A Delsarte–Yudin test of the axes through a Reed–Solomon code of length 4 and dimension 4 over GF(3) as a ground state of −ln r on ℝP⁷

N = 81 undirected axes in ℝ⁸ act as classical particles. Two at an angle θ have the distance r = sin θ. The energy E sums −ln r over all 3240 pairs, and E₀ is its minimum. The candidate is the axes through the values of all polynomials of degree below 4 over GF(3) at 3 fixed points, followed by the coefficient of degree 3, with each symbol replaced by a vertex of an equilateral triangle centred at 0 and the whole vector normalized.

Bounds are rounded outwards (lower ones down, upper ones up). Unlike other decimals, differences from a bound (also as percentages) use its printed value, and shares of the slack are rounded so that they add up.

Words that differ in w places have the inner product 1 − (3/8)w. Any 4 symbols determine a word, so inclusion–exclusion counts its partners as 8 at w = 1, 24 at w = 2, 32 at w = 3, 16 at w = 4. For axes these inner products are squared.

With t = cos²θ, a pair has f(t) = −½ ln(1 − t). The zonal polynomials of ℝP⁷ are P₁ = (8t − 1)/7, P₂ = (40t² − 20t + 1)/21, P₃ = (896t³ − 840t² + 180t − 5)/231, … Decimals are calculated from unrounded values, and then rounded.
t | partners n | f | P₁ | P₂ | P₃
1/64 | 32 | 0.0078741785 | −1/8 | 17/512 | −233/22528
1/16 | 24 | 0.032269261 | −1/14 | −1/224 | 17/1232
1/4 | 16 | 0.14384104 | 1/7 | −1/14 | 1/154
25/64 | 8 | 0.24766072 | 17/56 | −121/3584 | −6455/157696
So E/N = ½ Σ n f = 2.654589. The candidate's structure factors S_k = 1 + Σ n P_k are S₁ = 0, S₂ = 243/448, S₃ = 2187/2816, so it's a 1-design. Any configuration's S_k are sums of squares, and for h = Σ c_k P_k,
2E/N = 81c₀ − h(1) + Σ n (f − h) + Σ_(k≥1) c_k S_k.
A bound needs h ≤ f and c₁, c₂, … ≥ 0.

Interpolating f at its own 1/64, 1/64, 1/16, 1/16, 1/4, 1/4, 25/64, 25/64 gives Newton coefficients 0.0078741785, 0.50793651, 0.26649408, 0.18796346, 0.17829303, 0.18371599, 0.23677598, 0.31896336, and h = 0.076382915 + 0.62232088 P₁ + 0.33437649 P₂ + 0.20469899 P₃ + 0.11198658 P₄ + 0.047492636 P₅ + 0.013445826 P₆ + 0.0018864471 P₇. It proves E₀/N ≥ 2.3872, and misses the candidate by (c₂S₂ + c₃S₃ + c₄S₄ + c₅S₅ + c₆S₆ + c₇S₇)/2 ≈ 0.267.

In an ideal 2-design, the 80 partners would have Σt = 73/8, Σt² = 163/80. Radau quadrature puts them at 0 and the root of 730t − 163, that is at 0, 0.2233, with weights 39.13, 40.87. Let h touch f nearby. The divided differences of f at 0, 1/5, 1/5 are
order 0: 0, 0.11157178, 0.11157178
order 1: 0.55785888, 0.625
order 2: 0.33570561
Newton's products expand as
t = 1/8 + (7/8) P₁
t(t − 1/5) = 1/80 + (21/80) P₁ + (21/40) P₂
So h = 0.07392868 + 0.57624924 P₁ + 0.17624544 P₂. The slack f − h = t(t − 1/5)² f⁽³⁾(ξ)/6 is nonnegative, like every derivative of f. Hence E₀/N ≥ (81c₀ − h(1))/2 ≈ (81 × 0.07392868 − 0.8264234)/2, and
2.5808 ≤ E₀/N ≤ 2.6546.

These bounds differ by 0.0738, which is 18% of the 0.405 saved over random positions. Of the slack, 2.7% comes from t = 1/64, 4.7% from t = 1/16, 1.9% from t = 1/4, 25.8% from t = 25/64 and 64.9% from S₂. The candidate is not a ground state: numerical descent reaches a verified E/N ≤ 2.5873, which is below the candidate's E/N by 0.0673, or 91% of the gap. So 2.5808 ≤ E₀/N ≤ 2.5873.

Lower degrees give 2.42 (degree 1, contacts at 0.114).